Is Seidl's plan optimal for four particles with a Gaussian repulsion?

On a continuous line, the unit cells from x = 0 to 8 have constant densities ρ = A 0.6, B 0.25, C 0.35, D 0.75, E 0.9, F 0.55, G 0.2, H 0.4. Pairs at distance d repel with w = exp(−d²/4). V is the least mean repulsion of any plan, a joint distribution of the 4 positions with density ρ.

Bounds on V are rounded outwards (lower ones down, upper ones up), and percentages come from the printed numbers. Numbers after “at least” are rounded down, and those after “within” up, as is the constant κ.

With ∫xρ = 15.55 and ∫x²ρ ≈ 78.2333, the mean d² of a pair is at most (2/3)(78.2333 − 241.8025/4) ≈ 11.855, which would need a fixed centre of mass. As w is falling and convex in d², V ≥ 0.309.

The running totals of ρ are 0.6, 0.85, 1.2, 1.95, 2.85, 3.4, 3.6, 4. Seidl's plan puts particles where they reach t, t + 1, t + 2 and t + 3, for t uniform in (0, 1), moving linearly through
t | positions | repulsion, at the unrounded positions
0 | 0, 2.43, 4.06, 5.27 | 1.585
0.2 | 0.33, 3, 4.28, 5.64 | 1.662
0.4 | 0.67, 3.27, 4.5, 6 | 1.619
0.6 | 1, 3.53, 4.72, 7 | 1.258
0.85 | 2, 3.87, 5, 7.63 | 1.457
0.95 | 2.29, 4, 5.18, 7.88 | 1.495
1 | 2.43, 4.06, 5.27, 8 | 1.515
Integrating over t gives V ≤ 1.49474. The plan would be optimal if w were convex in d, but w is concave below d ≈ 1.41. The tangent at d = 2.25 stays under w down to 0, and using it on that stretch makes w convex and gives V ≥ 1.38378. The two differ because neighbours come within 1.14.

A plan on cell centres becomes a continuous one, with the same distances, when all particles slide together across their cells. This one gives V ≤ 1.595:
probability | cells | d | repulsion, rounded
0.2 | ACEF | 2, 4, 5, 2, 3, 1 | 0.3679 + 0.0183 + 0.0019 + 0.3679 + 0.1054 + 0.7788 = 1.6402
0.2 | ADDF | 3, 3, 5, 0, 2, 2 | 0.1054 + 0.1054 + 0.0019 + 1.0000 + 0.3679 + 0.3679 = 1.9485
0.2 | ADEG | 3, 4, 6, 1, 3, 2 | 0.1054 + 0.0183 + 0.0001 + 0.7788 + 0.1054 + 0.3679 = 1.3759
0.25 | BEEH | 3, 3, 6, 0, 3, 3 | 0.1054 + 0.1054 + 0.0001 + 1.0000 + 0.1054 + 0.1054 = 1.4217
0.15 | CDFH | 1, 3, 5, 2, 4, 2 | 0.7788 + 0.1054 + 0.0019 + 0.3679 + 0.0183 + 0.3679 = 1.6402

For a lower bound, take any plan and round each coordinate up or down at random, independently and without bias, to a mesh of spacing h. That adds a variance of h²/6 on average, so if w″ ≤ κ the repulsion rises by at most κh²/6 for each pair, or κh² in all. Here w″ peaks at d² = 6, and κ = 0.224 suffices. Whatever the plan, each cell's weight goes equally to its ends, giving node occupations m. So for any potential u on the nodes, the rounded plan costs at least the mesh bound, Σmu + min(repulsion − Σu), minimized over all their configurations. For h = 1, with an optimal u rounded:
x = 0, 1, 2, 3, 4, 5, 6, 7, 8: m = 0.3, 0.425, 0.3, 0.55, 0.825, 0.725, 0.375, 0.3, 0.2; u = 0.252, 0.563, 0.914, 1.162, 1.397, 1.351, 0.851, 0.351, 0
Rounded down, Σmu is 3.7846 and the minimum is −2.2868, with particles at 1, 3, 5 and 6.

Finer meshes, with upper bounds from sliding plans across cells of side h (the best of which stands for V in gap/V), give
h | nodes | mesh bound | κh², rounded up | V ≥ | V ≤ | gap/V | time
1 | 9 | 1.497 | 0.224 | 1.273 | 1.595 | 22% | 0.01 s
1/2 | 17 | 1.495 | 0.056 | 1.439 | 1.517 | 5.2% | 0.01 s
1/4 | 33 | 1.4949 | 0.0140 | 1.4809 | 1.5002 | 1.3% | 0.04 s
1/8 | 65 | 1.4944 | 0.0035 | 1.4909 | 1.4960 | 0.34% | 0.4 s
1/16 | 129 | 1.49450 | 0.00088 | 1.49362 | 1.49484 | 0.082% | 5 s

The best of these bounds are 1.49362 ≤ V ≤ 1.49474, so Seidl's plan is within 0.075%, but not proved optimal. Changing the range in w = exp(−d²/s), and taking the better of the mesh h = 1/8 and the bounds from Seidl's plan:
s | V ≥ | V ≤ | Seidl's plan | which is
0.25 | 0.003145 | 0.003146 | 0.003146 | optimal, as the tangent at d = 0.57 leaves w unchanged at all its distances
1 | 0.2990 | 0.2991 | 0.2991 | optimal, as the tangent at d = 1.13 leaves w unchanged at all its distances
9 | 2.61837 | 2.62108 | 2.64399 | too high by at least 0.87%
36 | 4.5179 | 4.5192 | 4.5806 | too high by at least 1.3%